CH₃ torsion in methanesulfonic acid: the A–E splitting

The CH₃ group of methanesulfonic acid (SMILES CS(=O)(=O)O), with the dihedral C–S–O–H near 120°, turns about its C–S bond. In cm⁻¹, on 2π-periodic functions,

H = −5.27 d²/dφ² + V, V = 1112(1 − cos 3φ)/2 − 2(1 − cos 6φ)/2.

V was fitted to MP2/def2-TZVP energies along a relaxed scan, and F = 5.27 comes from the reduced moment of inertia; the rounded numbers define H.

H mixes the waves exp(imφ) only within a class of m modulo 3. Let E_A and E_E be the lowest levels for m ≡ 0 and m ≡ 1, and bound δ = E_E − E_A. All claims are about this model, not about experiment.

Bounds, including derived ones, are rounded outwards (lower ones down, upper ones up). Widths, ratios and the difference of two Ritz values come from the printed numbers.

With c = cos 3φ, V = 554 − 556c + 2c² ≥ 0. The positive function exp(bc) has local energy Hψ/ψ = V + 47.43(bc − b²(1 − c²)). At b = 2.3 that is 303.0953 − 446.911c + 252.9047c², least at c = 0.884, so by Barta's inequality both levels are at least 105.65.

In plane waves the diagonal is 5.27m² + 555, and m is coupled to m ± 3 by −278 and to m ± 6 by 0.5. For E_E keep the 5 waves m = −5, −2, 1, 4, 7, whose diagonal entries are 686.75, 576.08, 560.27, 639.32, 813.23. The lowest eigenvector of this block is about (0.274, 0.556, 0.630, 0.434, 0.175), and gives E_E ≤ 124.2.

Since V ≥ 0 and E_E ≤ 124.2, on the omitted waves H − E_E is at least the diagonal matrix 5.27m² − 124.2, which is 213.08 at m = −8, 402.8 at m = 10, 513.47 at m = −11 and 766.43 at m = 13, and larger beyond. Eliminating them (a Schur complement) therefore takes at most Σₘ H_am H_mb/(5.27m² − 124.2) from the block, as a matrix in a and b. The corners lose 278²/213.08 + 0.5²/513.47 = 362.70 at m = −5 and 278²/402.8 + 0.5²/766.43 = 191.87 at m = 7; the off-diagonal entries beside them lose −0.652 and −0.345, and the diagonal loses 0.00117 at m = −2 and 0.000621 at m = 4. With 56.4 subtracted from its diagonal, the lowered block has the positive pivots 267.7, 232.3, 172.4, 136.5, 3.6. So E_E ≥ 56.4.

Keeping more waves of least |m| in each class gives (fewer than 3 do not bound δ, and are left out):

waves | E_A | E_E | δ | width/final δ | time
3 | [−16133, 186] | ≤ 189.3 | no bound | – | 5 ms
5 | [85.0, 122.3] | [56.4, 124.2] | [−66, 40] | 1.2×10⁷ | 20 ms
7 | [110.5, 112.4] | [109.9, 112.8] | [−2.5, 2.3] | 530000 | 30 ms
9 | [111.407, 111.468] | [111.38, 111.50] | [−0.09, 0.10] | 21000 | 50 ms
11 | [111.4273, 111.4286] | [111.4269, 111.4295] | [−0.0017, 0.0022] | 430 | 60 ms
13 | [111.427631, 111.427647] | [111.427636, 111.427672] | [−1.1×10⁻⁵, 4.1×10⁻⁵] | 5.7 | 90 ms
15 | [111.42763455, 111.42763467] | [111.42764360, 111.42764391] | [8.93×10⁻⁶, 9.36×10⁻⁶] | 0.047 | 100 ms
17 | [111.42763456984, 111.42763457039] | [111.4276436526, 111.4276436544] | [9.0822×10⁻⁶, 9.0846×10⁻⁶] | 0.00026 | 100 ms
19 | [111.427634569917, 111.427634569919] | [111.427643652843, 111.427643652850] | [9.082924×10⁻⁶, 9.082933×10⁻⁶] | 9.9×10⁻⁷ | 200 ms

With 3 waves the omitted floor, 131.75 at |m| = 5, is not above the rounded upper bound 189.3, so E_E has no Schur bound. Barta's bound misses E_A by 5.8, or 640000 times δ, and the Schur bound overtakes it with 7 waves. The two levels' brackets separate with 15 waves. The difference of two Ritz values is no bound: with 13 waves it is 2.5×10⁻⁵. For methanesulfonic acid the splitting is 272.29 to 272.30 kHz, 1.72×10⁻⁶ of the free rotor's value 5.27 cm⁻¹.

Changing one thing at a time:

change | waves | E_A | δ | lower end/9.082924×10⁻⁶
CD₃ (F = 2.72) | 25 | [80.669, 80.670] | [3.976×10⁻⁹, 3.977×10⁻⁹] | 0.000438
CT₃ (F = 1.87) | 29 | [67.108, 67.109] | [1.418×10⁻¹¹, 1.419×10⁻¹¹] | 1.56×10⁻⁶
cos 6φ term dropped | 19 | [111.78, 111.79] | [8.94430×10⁻⁶, 8.94432×10⁻⁶] | 0.985
coefficient 1112 lowered to 950 | 17 | [102.70, 102.71] | [3.485×10⁻⁵, 3.486×10⁻⁵] | 3.84
coefficient 1112 raised to 1300 | 19 | [120.78, 120.79] | [2.124×10⁻⁶, 2.125×10⁻⁶] | 0.234

Without the term in cos 6φ H is Mathieu's operator with q = 1112/47.43 ≈ 23.4451. The deep-well formula 284.58·√(2/π)·q^(3/4)·exp(−4√q) gives 9.381×10⁻⁶, which is 1.05 times the certified 8.94430×10⁻⁶.

Gaps and ratios use the printed bounds unless stated. Intermediate decimals and uncertified values are each rounded from full precision. The final splitting is the row with 19 waves.